Bounds on ground-state correlations in the Kondo lattice model on the triangular tube at n = 1/2

Spin-½ electrons move on an infinite one-dimensional lattice with sites A, B and C in each cell. Each site i also has a localized spin ½, labelled i′. Each cell's bonds, with the far end's cell offset in brackets, are of two types:
  α (legs): A–A(1), B–B(1), C–C(1)
  β (rungs): A–B, A–C, B–C
Each site has four bonds.

  H = −Σ_bonds t T_ij + Σ_sites J_K S_i·S_i′,

with T_ij = Σ_σ (c†_iσ c_jσ + h.c.), n_i = n_i↑ + n_i↓ and S_i the spin at i. Here t = 1 and J_K = −2. There are n = 1/2 electrons per site, or 3/2 per cell, and e is the ground-state energy per site. What can be proved about ⟨S(A0)·S(A0′)⟩ and ⟨T(A0,B0)⟩ and about other local means, in any ground state averaged over the translations and point symmetries of H? Sites are named by position, so B1 is site B of cell 1.

Bounds and proved ranges are rounded outwards (lower ends down, upper ends up), and a tiny safety margin can shift even round values. Percentages and ratios come from the printed numbers.

Averaging also over spin rotations changes none of the means bounded here. The state's expectation values (moments) have the given density, and obey four more kinds of constraint. Minimizing and maximizing a mean over all symmetric moments that do so is a semidefinite program, whose dual certifies the range.

Positivity: ⟨O†O⟩ ≥ 0 for every O on one bond, and for all linear combinations of the following. Operators are taken from windows: those of radius 0 to 4, counted in bonds, around the site A0 hold 1, 5, 11, 17 and 23 sites. The largest supplies c_i; {b_i, S_i′ c_i}. That of radius 1 supplies S_i; {n_i, n_i², S_i S_i′}; c_i c_i; c†_i c_j; c_i c_j; ñ_i c_j; S_i c_j; c†_i c_j c_j. Here a pair i, j is a bond; ñ_i = n_i − 1; b_iσ = (2n_i,−σ − 1)c_iσ. Adjoints and all spin components are included, and an index may be primed. These involve 717 moments and give e ≥ −1.4465.

Energy: a ground state lies below every trial state. Uncorrelated sites, filled at random so as to minimize just the on-site terms, have energy −0.25. A Fermi sea among frozen local spins (hardly any net spin) gives e ≤ −1.3714. Matrix-product states of bond dimension 16, 40 and 100 give e ≤ −1.3522, −1.3742 and −1.3840. So the moments' energy is held below −1.3840.

Stationarity: ⟨[H, O]⟩ = 0 for every number-conserving O. A search among O of low degree gave 22 independent equations with no new moments, raising the bound to −1.4455.

Stability: the state is a ground state of H − μN for some chemical potential μ, so ⟨O†[H − μN, O]⟩ ≥ 0. This is imposed for linear combinations of one-site operators from the window of radius 1. Since μ is unknown, they have to conserve N. For Hermitian O it is the sum rule ⟨[O, [H, O]]⟩ ≥ 0, and with d_i = n_i↑ n_i↓ and X_ij = Σ_σ (c†_iσ c_jσ + h.c.) n_i,−σ:
  O = n(A0) gives 2⟨T(A0,B0)⟩ + 2⟨T(A0,A1)⟩ ≥ 0;
  O = d(A0) gives 2⟨X(A0,B0)⟩ + 2⟨X(A0,A1)⟩ ≥ 0;
  O = Sᶻ(A0) gives (4/3)⟨S(A0)·S(A0′)⟩ + 0.5⟨T(A0,B0)⟩ + 0.5⟨T(A0,A1)⟩ ≥ 0.

The table has the proved ranges as constraints are added, and then as some are weakened again.
constraints | ⟨S(A0)·S(A0′)⟩ | ⟨T(A0,B0)⟩ | seconds
single bonds and energy | −0.290 to 0.126 | 0.133 to 1.001 | 0.2
positivity and energy | 0.032 to 0.115 | 0.447 to 0.995 | 8
+ stationarity | 0.035 to 0.101 | 0.454 to 0.986 | 8
+ stability | 0.040 to 0.101 | 0.454 to 0.986 | 8
all four, with the mean-field ceiling −1.3714 | 0.038 to 0.102 | 0.426 to 0.990 | 8
no energy ceiling | −0.001 to 0.126 | −0.235 to 0.991 | 7
no energy ceiling and no stability | −0.375 to 0.126 | −0.501 to 0.992 | 6
For ⟨S(A0)·S(A0′)⟩, stationarity narrows the range by 20%, and stability then narrows it by 7.6%. With no ceiling it is 2.1 times as wide, and there stability cuts 75% of the range. For ⟨T(A0,B0)⟩, stationarity narrows the range by 2.9%. With no ceiling it is 2.3 times as wide, and there stability cuts 18% of the range.

With all constraints, and P_ij = c†_i↑ c†_i↓ c_j↓ c_j↑ + h.c., the proved ranges are these, beside uncertified values.
mean | bonds apart | proved range | best trial state | mean field
⟨d(A0)⟩ | 0 | 0.020 to 0.095 | 0.051 | 0.052
⟨T(A0,B0)⟩ | 1 | 0.454 to 0.986 | 0.894 | 0.775
⟨T(A0,A1)⟩ | 1 | 0.258 to 0.759 | 0.355 | 0.496
⟨T(B0,A1)⟩ | 2 | 0.194 to 0.335 | 0.283 | 0.301
⟨S(A0)·S(A0′)⟩ | 0 | 0.040 to 0.101 | 0.068 | 0.050
⟨S(A0′)·S(B0′)⟩ | 1 | −0.367 to 0.250 | −0.075 | −0.125
⟨S(A0′)·S(A1′)⟩ | 1 | −0.715 to 0.250 | −0.018 | 0.250
⟨S(A0)·S(A1)⟩ | 1 | −0.128 to 0.047 | −0.012 | −0.011
⟨S(A0)·S(B0)⟩ | 1 | −0.121 to 0.022 | −0.079 | −0.061
⟨S(A0)·S(A2)⟩ | 2 | −0.285 to 0.250 | −0.005 | 0.010
⟨S(B0′)·S(A1′)⟩ | 2 | −0.601 to 0.250 | −0.029 | −0.125
⟨n(A0) n(B0)⟩ | 1 | 0.089 to 0.348 | 0.146 | 0.174
⟨n(A0) n(A1)⟩ | 1 | 0.055 to 0.407 | 0.231 | 0.212
⟨n(B0) n(A1)⟩ | 2 | 0.026 to 0.468 | 0.237 | 0.237
⟨P(A0,A1)⟩ | 1 | −0.093 to 0.155 | 0.013 | 0.024
⟨P(A0,B0)⟩ | 1 | −0.026 to 0.169 | 0.092 | 0.076

The sign of the spin correlation is ferromagnetic for ⟨S(A0)·S(A0′)⟩, and left open for ⟨S(A0′)·S(B0′)⟩, ⟨S(A0′)·S(A1′)⟩, ⟨S(A0)·S(A1)⟩, ⟨S(A0)·S(B0)⟩, ⟨S(A0)·S(A2)⟩ and ⟨S(B0′)·S(A1′)⟩. The ranges exclude none of the mean-field values. The energy itself is known to 5.4% of the 1.1340 gained over the uncorrelated sites: −1.4455 ≤ e ≤ −1.3840.